Is there a gap in a weighted Motzkin chain?

Each site of an infinite chain has the states |0⟩, |u⟩, |d⟩, and H = Σhᵢ, where hᵢ acts on 2 consecutive sites as P₁ + P₂ + P₃, with orthogonal projectors on
P₁: |0u⟩ − 4|u0⟩
P₂: 2|d0⟩ − |0d⟩
P₃: |00⟩ − |ud⟩
Bound Δ, the infimum of the positive spectrum over all finite defects and domain walls between zero-energy states.

All bounds are rounded outwards (lower ones down, upper ones up). The percentage width comes from the printed bounds, as does the percentage after “at least”, which is rounded down.

The moves conserve the count N(u) − N(d). Up to period 3, the repeating patterns on which no term acts are u and d.

Upper bounds. H maps a finite defect in such patterns only to other shapes and positions of it, and any positive level among these is at least Δ (z is the Bloch phase per step, tried at ±1). A search of hundreds of defects for low levels gave these examples:
- …uuu 0 uuu… only hops, in steps of 1. On it 17H = 17 − 4z − 4z⁻¹. At z = 1 this is 9/17.
- …ddd 0 ddd… only hops, in steps of 1. On it 5H = 5 − 2z − 2z⁻¹. At z = 1 this is 1/5.
- …ddd u ddd… reaches more than 1000 shapes. Keeping 3, 10, 40, 200, 1000 of them, always adding the narrowest neighbour (widths up to 3, 10, 40, 200, 1000), and minimizing ⟨H²⟩/⟨H⟩, which ignores zero modes, gives Δ ≤ 0.293, 0.196, 0.196, 0.196, 0.196, the last at z = 1.

On 3 sites, h₁+h₂ splits the strings on which it acts into connected classes:
000 0ud u0d ud0: [[170,−85,0,−85], [−85,95,−40,0], [0,−40,194,−68], [−85,0,−68,221]]/170, characteristic polynomial 340x⁴ − 1360x³ + 1745x² − 770x + 49, eigenvalues 0.0759, 0.883, 1.12, 1.92
00u 0u0 u00 uud udu: [[19,−8,0,0,−17], [−8,34,−8,0,0], [0,−8,49,−17,0], [0,0,−17,17,0], [−17,0,0,0,17]]/34, characteristic polynomial x(578x⁴ − 2312x³ + 3147x² − 1670x + 265), eigenvalues 0, 0.273, 0.838, 1.16, 1.73
00d 0d0 udd d00 dud: [[7,−4,−5,0,0], [−4,10,0,−4,0], [−5,0,5,0,0], [0,−4,0,13,−5], [0,0,0,−5,5]]/10, characteristic polynomial x(50x⁴ − 200x³ + 267x² − 134x + 19), eigenvalues 0, 0.230, 0.740, 1.26, 1.77
0uu u0u uu0: [[1,−4,0], [−4,17,−4], [0,−4,16]]/17, eigenvalues 0, 13/17, 21/17
0du d0u du0: [[17,−34,0], [−34,73,−20], [0,−20,80]]/85, characteristic polynomial x(85x² − 170x + 81), eigenvalues 0, (85 − 2√85)/85, (85 + 2√85)/85
0dd d0d dd0: [[1,−2,0], [−2,5,−2], [0,−2,4]]/5, eigenvalues 0, 3/5, 7/5

A short certificate, checked exactly, is M = 0.15{h₁,h₂} + 0.33{h₂,h₃} + 0.52{h₃,h₄} + 0.25{h₁,h₃} + 0.75{h₂,h₄} + {h₁,h₄} + ΣᵢΣ_P aᵢ(P) Pᵢ ≥ 0, where h = ΣP:
projector | a₁, a₂, a₃, a₄ | 1 − Σa
P₁ | 0.15, 0.3, 0.4, 0.1 | 0.05
P₂ | 0.07, 0.25, 0.47, 0.16 | 0.05
P₃ | 0.09, 0.19, 0.25, 0.42 | 0.05
The anticommutators have total weight 1 at each distance up to 3, as in H², and farther terms commute and have products ≥ 0. So the translates of M add up to at most H² − 0.05H, and Δ ≥ 0.05.

Lower bounds. Let εₘ be the least nonzero level of m consecutive terms with open ends. Terms more than 1 apart commute, so their products are ≥ 0, and ‖h‖ ≤ 1. Squaring the block and adding its translates, as Knabe did, then gives Δ ≥ (mεₘ − 1)/(m − 1), which no length below makes positive. More flexibly, a semidefinite program makes Σᵢⱼhᵢhⱼ/(m − |i − j|) − γΣhᵢ/m + Y⊗1 − 1⊗Y ≥ 0 on the block, where Y acts on the excited states of m − 1 terms, within each class of strings that they connect. Over all translates Y cancels and only distant products are missing, so H² ≥ γH and Δ ≥ γ.
m | largest matrix | εₘ ≥ | in the class of | unknowns in Y | γ | seconds
2 | 5 | 0.0759 | 000 | 3 | fails (≈ −0.65) | 0.01
3 | 12 | 0.0682 | 000d | 39 | 0.118 | 0.04
4 | 30 | 0.0657 | 000dd | 333 | 0.165 | 0.1
5 | 76 | 0.0649 | 000ddd | 2550 | 0.180 | 3
6 | 196 | 0.0647 | 000dddd | – | not run | 0.1

What mattered at m = 4. Each version of that inequality is limited by a worst block state (uncertified), whose products at distance 0, 1, … add up to about the best γ, in units of its energy. With Y = 0 it has 42, 50, 7, 1% of its energy on successive terms, whereas Y forces equal shares.
version | % of its energy in the leading parts of h | products by distance | γ
Y = 0 | P₂: 45, P₃: 43, P₁: 12 | 1.000, −1.262, 0.032, 0.001 | none
no products beyond distance 1 | P₂: 73, P₃: 27 | 1.000, −1.016 | none
full | P₂: 79, P₃: 21, the rest: <1 | 1.000, −0.846, 0.007, 0.004 | 0.165

So 0.180 ≤ Δ ≤ 0.196, a width of 8.2% of the upper bound. The level ε₆ ≤ 0.0648, with 42, 51, 6, 1, <1, ≈0% of its energy on successive terms, lies at least 64% below Δ: the ends put it inside the bulk gap.